Density-matrix bounds for silylphosphaethyne (H₃SiCP) as the orbital space grows

The model geometry is C3v, with these bond lengths in Å: C–P 1.55; Si–C 1.84; each Si–H 1.49. Angles: P–C–Si 180°, H1–Si–C 110°. H(M) is the Coulomb Hamiltonian of 10 electrons in the 5 highest filled orbitals of restricted Hartree–Fock/cc-pVDZ and the first M − 5 of their MP2 natural virtual orbitals, with 14 inner orbitals (12 a′, 2 a″) kept full. This finite model is defined by its integrals in double precision, and its lower bounds say nothing about the continuum.

Orbitals (Cs labels; main atomic weights):
1 (a′): σ(Si–H2); Si 3p 41%, H2 1s 35%
2 (a″): σ(Si–H1, Si–H3); H1/H3 1s 53%, Si 3p 41%
3 (a′): σ(C–P, Si–C); P 3p 39%, C 2p 24%, P 3s 21%
4 (a′), 5 (a″): π(C–P); P 3p 47%, C 2p 46%
6 (a′), 7 (a″): π*(C–P); P 3p 51%, C 2p 47%
8 (a′): σ*(C–P); P 3p 39%, C 2p 21%, P 3s 14%, non-valence 11%
9 (a′): σ*(Si–H2); Si 3p 43%, H2 1s 18%, non-valence 30%
10 (a″): σ*(Si–H1, Si–H3); Si 3p 43%, H1/H3 1s 27%, non-valence 30%
11 (a′): σ*(Si–H); H 1s 42%, Si 3s 38%, non-valence 11%

E(M) is its lowest singlet eigenvalue, in millihartree (mEh) from the Hartree–Fock determinant Φ, at −669.2350 hartree. How tight are the lower bounds at M = 7, 8, 10 and 11, and does a bound for one space hold in the next?

Energy bounds are rounded outwards (lower ones down, upper ones up), and the tabulated MP2, CCSD and CCSD(T) energies towards E. The gaps and percentages that follow come from the printed numbers.

⟨H⟩ is linear in the one- and two-electron density matrices (the moments), so its minimum under conditions that every state obeys is a lower bound, here certified in interval arithmetic. The minimizing moments are called the optimum. With annihilators a, occupations n = a†a and their total N, ⟨B†B⟩ ≥ 0 for any linear combination B of monomials aa (D), a†a† (Q) or a†a (G). For aaa (T1) or a†aa (T2), the three-electron terms cancel in ⟨B†B + BB†⟩ ≥ 0. The moments are spin-invariant, and obey the sum rules ⟨X(N − 10)⟩ = ⟨XS_z⟩ = 0 for X = 1 or a†a.

The MP2 occupations of orbitals 6 to 11 are 0.059, 0.059, 0.019, 0.0090, 0.0090, 0.0067. Full CI gives the trial states Ψ, which are numerically exact.
M | determinants | totally symmetric singlet functions | distinct moments | E ≤
7 | C(7,5)² = 441 | 104 | 353 | −65.760
8 | C(8,5)² = 3,136 | 606 | 583 | −82.517
10 | C(10,5)² = 63,504 | 9,772 | 1,358 | −91.83
11 | C(11,5)² = 213,444 | 30,632 | 1,969 | −100.92

Lower bounds, each with its gap over the correlation energy −E(M) and its seconds (– was not run):
M | DQ | DQG | DQG+T1 | DQG+T1+T2
7 | −235.9 (259%, 0.2) | −68.41 (4.0%, 0.2) | −67.542 (2.7%, 0.6) | −66.492 (1.1%, 3.8)
8 | −451 (447%, 0.4) | −86.83 (5.2%, 0.7) | −84.80 (2.8%, 1.6) | −83.156 (0.77%, 11)
10 | −583 (535%, 1.9) | −103.43 (13%, 3.1) | −97.41 (6.1%, 8.6) | –
11 | −1011 (902%, 4.9) | −118.97 (18%, 7.4) | −108.40 (7.4%, 19) | –

At M = 7 (moments are uncertified), the DQG optimum violates T1, for example on orbitals 3 [σ(C–P, Si–C)], 4, 5 [π(C–P)] and 6, 7 [π*(C–P)]. Take B₁ = a₆↑a₃↓a₃↑, B₂ = a₇↓a₅↑a₄↑ and B₃ = a₆↑a₄↓a₄↑, with {B₁†, B₂} = 0 (braces are anticommutators).
rounded mean of | Ψ | DQG
{B₁†, B₁} = n₃↑n₃↓n₆↑ + (1−n₃↑)(1−n₃↓)(1−n₆↑) = 1 − n₃↑ − n₃↓ − n₆↑ + n₃↑n₃↓ + n₃↑n₆↑ + n₃↓n₆↑ | 0.0402 | 0.0410
{B₂†, B₂} = n₄↑n₅↑n₇↓ + (1−n₄↑)(1−n₅↑)(1−n₇↓) | 0.0092 | 0.0077
{B₃†, B₃} = n₄↑n₄↓n₆↑ + (1−n₄↑)(1−n₄↓)(1−n₆↑) | 0.0029 | 0.0014
{B₁†, B₃} = [n₆↑ + (1−n₆↑)]a†₃↑a†₃↓a₄↓a₄↑ = a†₃↑a†₃↓a₄↓a₄↑ | 0.0062 | 0.0071
{B₂†, B₃} = [n₄↑ + (1−n₄↑)]a†₅↑a†₇↓a₆↑a₄↓ = a†₅↑a†₇↓a₆↑a₄↓ | −0.0021 | −0.0030
For B = B₁ − B₂ − 4B₃, the last column gives ⟨B†B + BB†⟩ = 0.0410 + 0.0077 + 16×0.0014 − 8×0.0071 − 8×0.0030 = −0.0097, against 0.0294 in Ψ. Alone, this 3×3 block gains next to nothing.

At M = 7, the DQG optimum violates T2, for example on orbitals 4, 5 [π(C–P)] and 6, 7 [π*(C–P)]. Take B₁ = a†₅↓a₇↑a₄↑ and B₂ = a†₇↓a₇↑a₆↑.
rounded mean of | Ψ | DQG
{B₁†, B₁} = n₄↑(1−n₅↓)n₇↑ + (1−n₄↑)n₅↓(1−n₇↑) = n₅↓ − n₄↑n₅↓ + n₄↑n₇↑ − n₅↓n₇↑ | 0.0433 | 0.0493
{B₂†, B₂} = n₆↑n₇↑(1−n₇↓) + (1−n₆↑)(1−n₇↑)n₇↓ | 0.0066 | 0.0059
{B₁†, B₂} = [n₇↑ + (1−n₇↑)]a†₄↑a†₇↓a₆↑a₅↓ = a†₄↑a†₇↓a₆↑a₅↓ | 0.0163 | 0.0190
In the last column the cross term's size exceeds the Cauchy–Schwarz limit √(0.0493×0.0059) = 0.0171. For B = B₁ − 3B₂, ⟨B†B + BB†⟩ = 0.0493 + 9×0.0059 − 6×0.0190 = −0.0116, against 0.0049 in Ψ. Alone, this 2×2 block gives E ≥ −68.31, closing 3.8% of the gap.

At M = 8, the DQG optimum violates T1, for example on orbitals 3 [σ(C–P, Si–C)], 4 [π(C–P)], 6 [π*(C–P)] and 8 [σ*(C–P)]. Take B₁ = a₈↑a₄↑a₃↓ and B₂ = a₆↑a₄↓a₄↑.
rounded mean of | Ψ | DQG
{B₁†, B₁} = n₃↓n₄↑n₈↑ + (1−n₃↓)(1−n₄↑)(1−n₈↑) = 1 − n₃↓ − n₄↑ − n₈↑ + n₃↓n₄↑ + n₃↓n₈↑ + n₄↑n₈↑ | 0.0051 | 0.0044
{B₂†, B₂} = n₄↑n₄↓n₆↑ + (1−n₄↑)(1−n₄↓)(1−n₆↑) | 0.0030 | 0.0008
{B₁†, B₂} = −[n₄↑ + (1−n₄↑)]a†₃↓a†₈↑a₆↑a₄↓ = −a†₃↓a†₈↑a₆↑a₄↓ | 0.0016 | 0.0040
In the last column the cross term's size exceeds the Cauchy–Schwarz limit √(0.0044×0.0008) = 0.0019. For B = B₁ − B₂, ⟨B†B + BB†⟩ = 0.0044 + 0.0008 − 2×0.0040 = −0.0028, against 0.0049 in Ψ. Alone, this 2×2 block gives E ≥ −86.74, closing 2.1% of the gap.

At M = 8, the DQG optimum violates T2, for example on orbitals 3 [σ(C–P, Si–C)], 4 [π(C–P)], 6 [π*(C–P)] and 8 [σ*(C–P)]. Take B₁ = a†₃↓a₆↑a₃↑ and B₂ = a†₄↓a₈↑a₃↑.
rounded mean of | Ψ | DQG
{B₁†, B₁} = n₃↑(1−n₃↓)n₆↑ + (1−n₃↑)n₃↓(1−n₆↑) = n₃↓ − n₃↑n₃↓ + n₃↑n₆↑ − n₃↓n₆↑ | 0.0049 | 0.0038
{B₂†, B₂} = n₃↑(1−n₄↓)n₈↑ + (1−n₃↑)n₄↓(1−n₈↑) | 0.0027 | 0.0007
{B₁†, B₂} = −[n₃↑ + (1−n₃↑)]a†₄↓a†₆↑a₈↑a₃↓ = −a†₄↓a†₆↑a₈↑a₃↓ | 0.0016 | 0.0040
In the last column the cross term's size exceeds the Cauchy–Schwarz limit √(0.0038×0.0007) = 0.0016. For B = B₁ − B₂, ⟨B†B + BB†⟩ = 0.0038 + 0.0007 − 2×0.0040 = −0.0035, against 0.0044 in Ψ. Alone, this 2×2 block gives E ≥ −86.74, closing 2.1% of the gap.

The best bounds enclose the fall in E at each step. The last two columns name the first trial state that lies below the smaller space's lower bound.
step | at least | at most | undercuts DQG | undercuts DQ
7 → 8 | −66.492 − (−82.517) = 16.025 | −65.760 − (−83.156) = 17.396 | M = 8 | none here
8 → 10 | −83.156 − (−91.83) = 8.674 | −82.517 − (−97.41) = 14.893 | M = 10 | none here
10 → 11 | −97.41 − (−100.92) = 3.51 | −91.83 − (−108.40) = 16.57 | none here | none here
So a bound does not carry over: the best one for M = 7, 8 or 10 is provably false in the next space.

Floating-point approximations, and the side of E(M) on which the bounds put them:
M | MP2 | CCSD | CCSD(T)
7 | −52.8 above | −64.88 above | −64.92 above
8 | −76.0 above | −81.18 above | −81.26 above
10 | −84.7 above | −90.30 above | −90.54 above
11 | −91.0 above | −99.24 above | −99.60 above
With all 46 virtual orbitals, MP2 gives −186.0.